Thermal correlation of the spin-½ Kitaev–Heisenberg model on the honeycomb lattice at T = 30

The infinite honeycomb lattice has sites A and B in each cell (x,y). With a bare letter meaning cell 0, the bonds of type 1 are the translates of A–B; those of type 2 are the translates of A–B(−1,0); those of type 3 are the translates of A–B(0,−1). Each site has Pauli matrices X, Y, Z, and H is the sum of 5 XᵢXⱼ + YᵢYⱼ + ZᵢZⱼ over bonds of type 1, XᵢXⱼ + 5 YᵢYⱼ + ZᵢZⱼ over bonds of type 2 and XᵢXⱼ + YᵢYⱼ + 5 ZᵢZⱼ over bonds of type 3. Bound ⟨X₁X₂⟩, where spin 1 is on A and spin 2 is on B, in any equilibrium state at temperature T = 30 that has all of H's symmetries.

Bounds are rounded outwards (lower ones down, upper ones up), unless marked "about". Gaps come from the printed numbers.

In equilibrium no local operator a can lower the free energy, which gives the energy–entropy balance ⟨a†[H,a]⟩/T ≥ ⟨a†a⟩ ln(⟨a†a⟩/⟨aa†⟩). The right side is convex, and so at least its tangent (1 + t)⟨a†a⟩ − c⟨aa†⟩ whenever c ≥ eᵗ.

Number the nearby sites 3 = B(−1,0), 4 = B(0,−1), 5 = A(1,0), 6 = A(0,1). Then [H, X₁] = −2iZ₁Y₂ + 2iY₁Z₂ − 10iZ₁Y₃ + 2iY₁Z₃ − 2iZ₁Y₄ + 10iY₁Z₄ and [H, Z₁] = −10iY₁X₂ + 2iX₁Y₂ − 2iY₁X₃ + 10iX₁Y₃ − 2iY₁X₄ + 2iX₁Y₄, and so on. Symmetry, with complex conjugation, reduces the averages needed below to m₁ = ⟨X₁X₂⟩, m₂ = ⟨Z₁Z₂⟩, m₃ = ⟨X₂X₃⟩ and m₄ = ⟨Z₂Z₃⟩. Each inequality is scaled to whole numbers.

For a lower bound:
a = −iY₂ + X₁Z₂ − iY₁ + Z₁X₂ has ⟨a†a⟩ = 4 − 4m₁ + 8m₂, ⟨aa†⟩ = 4 + 4m₁ and ⟨a†[H,a]⟩ = 32 − 112m₁ + 32m₂ − 64m₃ − 16m₄, and with t = 1/4, c = 9/7 gives 127 + 673m₁ − 938m₂ − 224m₃ − 56m₄ ≥ 0.
a = −iY₂ + X₁Z₂ + iY₁ − Z₁X₂ has ⟨a†a⟩ = 4 − 4m₁ − 8m₂, ⟨aa†⟩ = 4 + 4m₁ and ⟨a†[H,a]⟩ = 48 − 128m₁ − 128m₂ + 96m₃ + 16m₄, and with t = 1, c = 11/4 gives 69 + 221m₁ + 176m₂ + 48m₃ + 8m₄ ≥ 0.
Added with weights 3, 16, these make 1485 + 5555m₁ + 2m₂ + 96m₃ − 40m₄ ≥ 0. As no m exceeds 1 in size, m₁ ≥ −1623/5555, about −0.292.

For an upper bound:
a = X₁X₂ + Y₁Y₂ + Z₁Z₂ has ⟨a†a⟩ = 3 − 2m₁ − 4m₂, ⟨aa†⟩ = 3 − 2m₁ − 4m₂ and ⟨a†[H,a]⟩ = −80m₁ − 32m₂ + 96m₃ + 16m₄, and with t = 0, c = 1 gives −5m₁ − 2m₂ + 6m₃ + m₄ ≥ 0.
a = −iY₂ − X₁Z₂ − iY₁ − Z₁X₂ has ⟨a†a⟩ = 4 + 4m₁, ⟨aa†⟩ = 4 − 4m₁ + 8m₂ and ⟨a†[H,a]⟩ = −32 − 112m₁ − 32m₂ − 16m₃, and with t = −1/8, c = 23/26 gives −401 − 4201m₁ + 2344m₂ − 208m₃ ≥ 0.
a = −iY₂ − X₁Z₂ + iY₁ + Z₁X₂ has ⟨a†a⟩ = 4 + 4m₁, ⟨aa†⟩ = 4 − 4m₁ − 8m₂ and ⟨a†[H,a]⟩ = −48 − 128m₁ − 32m₂ − 16m₃, and with t = −1/4, c = 11/14 gives −153 − 1093m₁ − 772m₂ − 56m₃ ≥ 0.
Added with weights 289, 5, 14, these make −4147 − 37752m₁ + 334m₂ − 90m₃ + 289m₄ ≥ 0. As no m exceeds 1 in size, m₁ ≤ −1717/18876, about −0.091.

Imposing this for every a on k connected sites, at 12 equally spaced t up to ±0.6875, with stationarity and positive density matrices on k + 1 sites, is a semidefinite program. Gaps are relative to the size of a 14-site cluster's uncertified −0.16.
k | shapes of k sites | unknown averages | m₁ ≥ | m₁ ≤ | gap | time
1 | 1 | 2 | −1.000 | 0.170 | 731% | 0.06 s
2 | 1 | 4 | −0.261 | −0.110 | 94% | 0.1 s
3 | 1 | 41 | −0.207 | −0.125 | 51% | 0.7 s

At k = 3, the range is [−0.578, 0.578] without the balance inequalities, [−0.369, −0.125] with only the negative t, [−0.207, −0.109] with only the positive t, and [−0.208, −0.124] with four t up to ±0.5625. Leaving out stationarity changes neither end by as much as 0.001. At other temperatures, with the t spaced to suit, it is [−0.045, −0.038] at T = 120, [−0.095, −0.072] at T = 60, [−0.425, −0.190] at T = 15 and [−0.578, −0.242] at T = 15/2.